Laser alignment of N-methylthioformamide at 10 GW/cm²

Treat N-methylthioformamide (SMILES CNC=S), with the dihedral S–C–N–C near 180°, as a rigid rotor with polarizabilities 13.44, 7.79 and 6.46 Å³ along its principal axes of inertia a, b and c (B3LYP/def2-SVPD), in a linearly polarized, nonresonant laser. With no angular momentum about the polarization, a state is a function of the polarization's direction n = (x, y, z) in that frame. In GHz, with L = −i n×∇ on the unit sphere, rounded rotational constants, a coupling of 0.3163 per Å³·GW/cm² and an isotropic shift dropped,

H = 43.56 L_x² + 2.595 L_y² + 2.488 L_z² − 22.1x² − 4.2y².

Ignoring nuclear spin, bound the ground level E, the distance δ to the lowest level that is odd under n → −n, and the alignment ⟨x²⟩. All claims are about this model, not about experiment.

Bounds, including derived ones, are rounded outwards (lower ones down, upper ones up). Percentages come from the printed numbers.

Write X = x², Y = y² and Z = z², so that X + Y + Z = 1. Since ‖(iL_x − w·yz)ψ‖² ≥ 0, L_x² ≥ w(Z − Y) − w²YZ for any real w, and cyclically for the other axes. The choices w = (−0.038, 2.16, −2.125) give

43.56 L_x² ≥ −1.65528(Z − Y) − 0.06290064YZ,
2.595 L_y² ≥ 5.6052(X − Z) − 12.107232ZX,
2.488 L_z² ≥ −5.287(Y − X) − 11.234875XY,

so H ≥ U ≈ −11.208X − 7.832Y − 7.26Z − 0.063YZ − 12.107ZX − 11.235XY. A quadratic on a triangle is lowest at a corner, or at a stationary point of an edge or of the inside. The corners give −11.208, −7.832 and −7.260, and the stationary points −12.583 at (0.663, 0, 0.337), −12.582 at (0.65, 0.35, 0) and −12.584 at (0.657, 0.157, 0.186). Hence E ≥ −12.59, where the potential alone gives −22.1.

The table shows what each square is worth, with the other w's optimized again. If the w's add to zero, U is the local energy of the exponential of a quadratic form, as in Barta's method. Slack is the distance to the best upper bound below, −11.39497806, relative to the zero-point energy 10.7.

choice | bound | slack
all three free | −12.59 | 11%
sum zero: (−0.038, 2.2, −2.162) | −12.60 | 11%
without 43.56 L_x² | −12.62 | 11%
without 2.595 L_y² | −14.85 | 32%
without 2.488 L_z² | −14.75 | 31%

Here the third free parameter gains almost nothing over Barta's form.

From above, |x|² has ⟨x²⟩ = 5/7 and energy 5.083·4/3 − 22.1·5/7 − 4.2/7, so E ≤ −9.60, too high by 17% of the zero-point energy. To converge, keep the spherical harmonics of one parity up to degree J (Ritz's upper bound), and among the rest replace the potential by −22.1. That lowers H and leaves only degree J + 2 coupled, while higher degrees lie above 2.488(J + 4)(J + 5) − 22.1.

J (even, odd) | E | odd level | δ | time
0, 1 | [−13.9, −8.7] | [−10.5, −9.0] | [−1.8, 4.9] | 10 ms
2, 3 | [−11.42, −11.31] | [−10.006, −9.992] | [1.30, 1.43] | 9 ms
4, 5 | [−11.39503, −11.39456] | [−10.003798, −10.003766] | [1.39076, 1.39127] | 10 ms
6, 7 | [−11.39497864, −11.39497806] | [−10.003795421, −10.003795393] | [1.39118, 1.39119] | 20 ms

This passes the three squares at J = 2. Without the laser δ would be 5.083, so it is now 0.27 of that. E is concave in the coefficient 22.1 of −x², with slope −⟨x²⟩. It is at least −11.2767 at 21.9 and −11.5137 at 22.3, and at most −11.39497 midway. So (−11.2767 + 11.39497)/0.2 ≤ ⟨x²⟩ ≤ (−11.39497 + 11.5137)/0.2, and the a axis of N-methylthioformamide has 0.5913 ≤ ⟨x²⟩ ≤ 0.5937. The last Ritz state has means (0.592, 0.205, 0.202) for (X, Y, Z), uncertified.

Gaps and ratios use the printed bounds unless stated. Intermediate decimals and uncertified values are each rounded from full precision.